Bounds on the lowest ²B₂ and ⁴B₂ levels of three electrons on charges 3/2, 3/2, 3/2 and 1/2 (60° rhombus, R = 1.5 bohr)

Three electrons move in the continuum around fixed point charges: X(1), X(2), X(3) and X(4) go round a rhombus of side R, whose angle at X(1) is 60°, where R = 1.5. In atomic units Ĥ = h₁ + h₂ + h₃ + 1/r₁₂ + 1/r₁₃ + 1/r₂₃, with h = −∇²/2 − (3/2)/r_X(1) − (3/2)/r_X(2) − (3/2)/r_X(3) − (1/2)/r_X(4). Energies omit the Coulomb energy among the centres, 3·(3/4)/1.5 + 2·(9/4)/1.5 + (9/4)/2.598 ≈ 5.366. The point group is C2v, with X(1) at (0, 1.30, −0.15), X(2) at (0, 0, 0.60), X(3) at (0, −1.30, −0.15) and X(4) at (0, 0, −0.90). In each of the sectors ²B₂ (transforming like y) and ⁴B₂, the levels are E₀ ≤ E₁ ≤ …, with each multiplet counted once. Enclose E₀.

Bounds are rounded outwards (lower ones and ρ down, upper ones up). Percentage gaps come from the printed numbers.

The simplest bound unites the centres. With the hydrogen-like g_A = −∇²/2 − 5/r_A, h = (3/10)g_X(1) + (3/10)g_X(2) + (3/10)g_X(3) + (1/10)g_X(4), so dropping the repulsion and filling each g's shells gives at least −28.125 for doublets (1s² 2s) and −18.75 for quartets (1s 2s 2p). The states of h below −0.65 are counted by the eigenvalues above 1 of its Birman–Schwinger kernel. Expanding that in 1540 Sturmians, with a bound on the rest, shows that eigenvalue number 29 is at most 0.968, so there are only 28: 12×a₁ + 7×b₂ + 6×b₁ + 3×a₂. Gaussian orbitals |i⟩ approximate those, and 2×b₁ + 4×a₁ + 3×b₂ + a₂ more allow for correlation. Bounds on their residuals prove h ≥ Σ eᵢ|i⟩⟨i| − 0.65(1 − P), where P projects on all 38. These are the main ones used below, with their radius about the centre of charge, their mean inverse distance from each kind of centre (which shows where they sit) and their e:

orbital | √⟨r²⟩ | ⟨1/r_X(1)⟩ | ⟨1/r_X(2)⟩ | ⟨1/r_X(4)⟩ | e
1a₁ | 1.11 | 0.82 | 1.35 | 0.80 | −3.646
1b₂ | 1.53 | 1.08 | 0.69 | 0.66 | −2.866
2a₁ | 1.53 | 0.77 | 1.13 | 0.73 | −2.395
1b₁ | 1.81 | 0.55 | 0.67 | 0.59 | −1.911
3a₁ | 1.9 | 0.72 | 0.63 | 0.86 | −1.874
4a₁ | 2.5 | 0.47 | 0.52 | 0.48 | −1.494
2b₂ | 2.4 | 0.52 | 0.54 | 0.48 | −1.385
1a₂ | 2.5 | 0.49 | 0.46 | 0.45 | −1.313
3b₂ | 3.2 | 0.44 | 0.38 | 0.37 | −1.221
5a₁ | 2.7 | 0.40 | 0.48 | 0.46 | −1.191

Without repulsion a configuration has its bare energy, the sum of its e. Bazley's projection restores part of the repulsion: by Cauchy–Schwarz, 1/r₁₂ is at least the operator that is (Q r₁₂ Q)⁻¹ on a set Q of orbital pairs and 0 elsewhere. One use of it is to split Ĥ into pairs, as half the sum of hᵢ + hⱼ + 2/rᵢⱼ. Each term is then above −5.500 (³B₂) as a triplet and −5.815 (¹A₁) as a singlet. That gives (3/4)(−5.500 − 5.815) ≥ −8.487 for doublets, which have on average 3/2 pairs of each kind, and (3/2)(−5.500) ≥ −8.250 for quartets, whose three pairs are all triplets. With the three projected repulsions kept together, a state with an electron outside P is only known to lie above the other two electrons' bound plus that electron's −0.65. That is a ceiling on the bounds, at −6.493 − 0.65 = −7.143 for doublets and −5.990 − 0.65 = −6.640 for quartets. With all pairs in Q, the sectors with the lowest bounds are:

sector | lowest configuration | bare | configurations | E₀ ≥
²B₂ | (1a₁)² 1b₂ | −3.646 − 3.646 − 2.866 = −10.158 | 4714 | −8.201
²A₁ | (1a₁)² 2a₁ | −3.646 − 3.646 − 2.395 = −9.687 | 4880 | −7.744
²B₁ | (1a₁)² 1b₁ | −3.646 − 3.646 − 1.911 = −9.203 | 4424 | −7.385
²A₂ | (1a₁)² 1a₂ | −3.646 − 3.646 − 1.313 = −8.605 | 4260 | ceiling
⁴B₂ | 1a₁ 1b₂ 2a₁ | −3.646 − 2.866 − 2.395 = −8.907 | 2172 | −7.344
⁴A₂ | 1a₁ 1b₂ 1b₁ | −3.646 − 2.866 − 1.911 = −8.423 | 2056 | −6.932
⁴B₁ | 1a₁ 2a₁ 1b₁ | −3.646 − 2.395 − 1.911 = −7.952 | 2064 | ceiling
⁴A₁ | 1a₁ 2a₁ 3a₁ | −3.646 − 2.395 − 1.874 = −7.915 | 2144 | ceiling

The next bare energies in ²B₂ are 1a₁ 1b₂ 2a₁ at −8.907, (1a₁)² 2b₂ at −8.677 and (1a₁)² 3b₂ at −8.513. The next bare energies in ⁴B₂ are 1a₁ 1b₂ 3a₁ at −8.386, 1a₁ 1b₂ 4a₁ at −8.006 and 1a₁ 1b₂ 5a₁ at −7.703. With Q limited to pairs of the lowest orbitals (27 s in all), the ceiling and the first two levels' bounds are:

orbitals | ²B₂ ceiling | E₀ ≥ | E₁ ≥ | ⁴B₂ ceiling | E₀ ≥ | E₁ ≥
2 | −7.219 | −8.428 | −8.354 | −6.692 | −8.428 | −7.907
3 | −7.202 | −8.330 | −7.938 | −6.675 | −7.900 | −7.520
4 | −7.198 | −8.326 | −7.934 | −6.675 | −7.900 | −7.520
6 | −7.181 | −8.292 | −7.917 | −6.663 | −7.425 | −7.205
9 | −7.179 | −8.273 | −7.405 | −6.656 | −7.403 | −7.198
13 | −7.175 | −8.269 | −7.401 | −6.655 | −7.396 | −6.952
28 | −7.169 | −8.255 | −7.182 | −6.652 | −7.383 | −6.937
33 | −7.151 | −8.225 | −7.157 | −6.645 | −7.361 | −6.911
38 | −7.143 | −8.201 | ceiling | −6.640 | −7.344 | −6.899

For a normalized ψ of K symmetrized correlated Gaussians, λ = ⟨Ĥ⟩ is an upper bound and r = (Ĥ − λ)ψ is the residual. If λ < ρ ≤ E₁, then (Ĥ − E₀)(Ĥ − ρ) ≥ 0, which gives Temple's E₀ ≥ λ − ‖r‖²/(ρ − λ). Even with half its kinetic energy, h is certified to stay above −4.9. So with T the electrons' kinetic energy and any s > 0, Ĥ + c ≥ (T + s)/2 for c = 14.7 + s/2. Dividing the product by Ĥ + c discounts the residual's short wavelengths, and gives the weighted bound E₀ ≥ λ − μ(ρ + c)/(ρ − λ) for a certified μ ≥ 2⟨r|(T + s)⁻¹|r⟩. Both norms are rounded up far enough to cover the rounding of λ.

²B₂ has ρ = −7.143, s = 2 and c = 15.7:

K | λ | ‖r‖² | μ | Temple's bound | weighted bound | seconds
2 | −7.895 | 5.44 | 0.422 | −15.13 | −12.697 | 0.2
4 | −8.027 | 4.61 | 0.202 | −13.25 | −9.983 | 0.4
8 | −8.083 | 3.19 | 0.0959 | −11.48 | −8.956 | 0.8
16 | −8.118 | 2.35 | 0.0436 | −10.53 | −8.501 | 2.0
32 | −8.133 | 1.51 | 0.0167 | −9.66 | −8.278 | 6.2
64 | −8.1390 | 0.884 | 0.00523 | −9.027 | −8.1840 | 25
128 | −8.1407 | 0.464 | 0.00141 | −8.606 | −8.1528 | 91

In the last row ρ − λ = 0.9977, so the weighted bound subtracts 0.00141·8.557/0.9977 ≤ 0.0121.

⁴B₂ has ρ = −6.899, s = 2 and c = 15.7:

K | λ | ‖r‖² | μ | Temple's bound | weighted bound | seconds
2 | −7.047 | 5.66 | 0.388 | −45.3 | −30.120 | 0.2
4 | −7.195 | 4.12 | 0.159 | −21.2 | −11.923 | 0.4
8 | −7.261 | 3.40 | 0.0888 | −16.66 | −9.420 | 0.9
16 | −7.296 | 2.26 | 0.0355 | −12.99 | −8.083 | 2.2
32 | −7.308 | 1.54 | 0.0130 | −11.08 | −7.588 | 7.2
64 | −7.3134 | 0.764 | 0.00394 | −9.16 | −7.3971 | 23
128 | −7.3148 | 0.462 | 0.00105 | −8.43 | −7.3371 | 91

In the last row ρ − λ = 0.4158, so the weighted bound subtracts 0.00105·8.801/0.4158 ≤ 0.0223.

Here are the lower bounds together. In brackets is each one's gap to the best upper bound, relative to the ionization energy (the ion's ground energy, from a separate trial function, less this level's upper bound: −6.460 + 8.140 = 1.680 for ²B₂) and the mean electron repulsion (1.504 for ⁴B₂).

method | ²B₂ | ⁴B₂
united centres | −28.125 (1190%) | −18.75 (760%)
bare | −10.158 (120%) | −8.907 (106%)
pairs | −8.487 (21%) | −8.250 (62%)
Bazley, 38 orbitals | −8.201 (3.6%) | −7.344 (1.9%)
Temple | −8.606 (28%) | −8.43 (74%)
weighted | −8.1528 (0.72%) | −7.3371 (1.5%)
E₀ ∈ | [−8.1528, −8.1407] | [−7.3371, −7.3148]

⁴B₂ − ²B₂ is in [0.8036, 0.8380], and the first row whose bound on ⁴B₂ proves that order is "Bazley, 38 orbitals". Adding at least 5.366 for the centres puts ²B₂ above −2.787, at least 0.588 above separated centres with one 1s electron on a charge 3/2, one 1s electron on another charge 3/2 and one 1s electron on another charge 3/2 (−9/8 − 9/8 − 9/8 = −3.375). Adding at least 5.366 for the centres puts ⁴B₂ above −1.972, at least 1.403 above separated centres with one 1s electron on a charge 3/2, one 1s electron on another charge 3/2 and one 1s electron on another charge 3/2. The lowest doublet is ²B₂, as the same methods give ²A₁ ≥ −7.744, ²B₁ ≥ −7.385 and at least −7.143 in every other sector. The lowest quartet is ⁴B₂, as the same methods give ⁴A₂ ≥ −6.932 and at least −6.640 in every other sector. The last trial functions have these means, which are not bounds (Σ runs over the electrons or their pairs, and equivalent centres are averaged):

state | kinetic energy | r₁₂ | Σ1/rᵢⱼ | Σ1/r_X(1) | Σ1/r_X(2) | Σ1/r_X(4)
²B₂ | 3.643 | 2.03 | 1.836 | 2.679 | 2.997 | 2.171
⁴B₂ | 4.396 | 2.30 | 1.504 | 2.589 | 2.947 | 2.057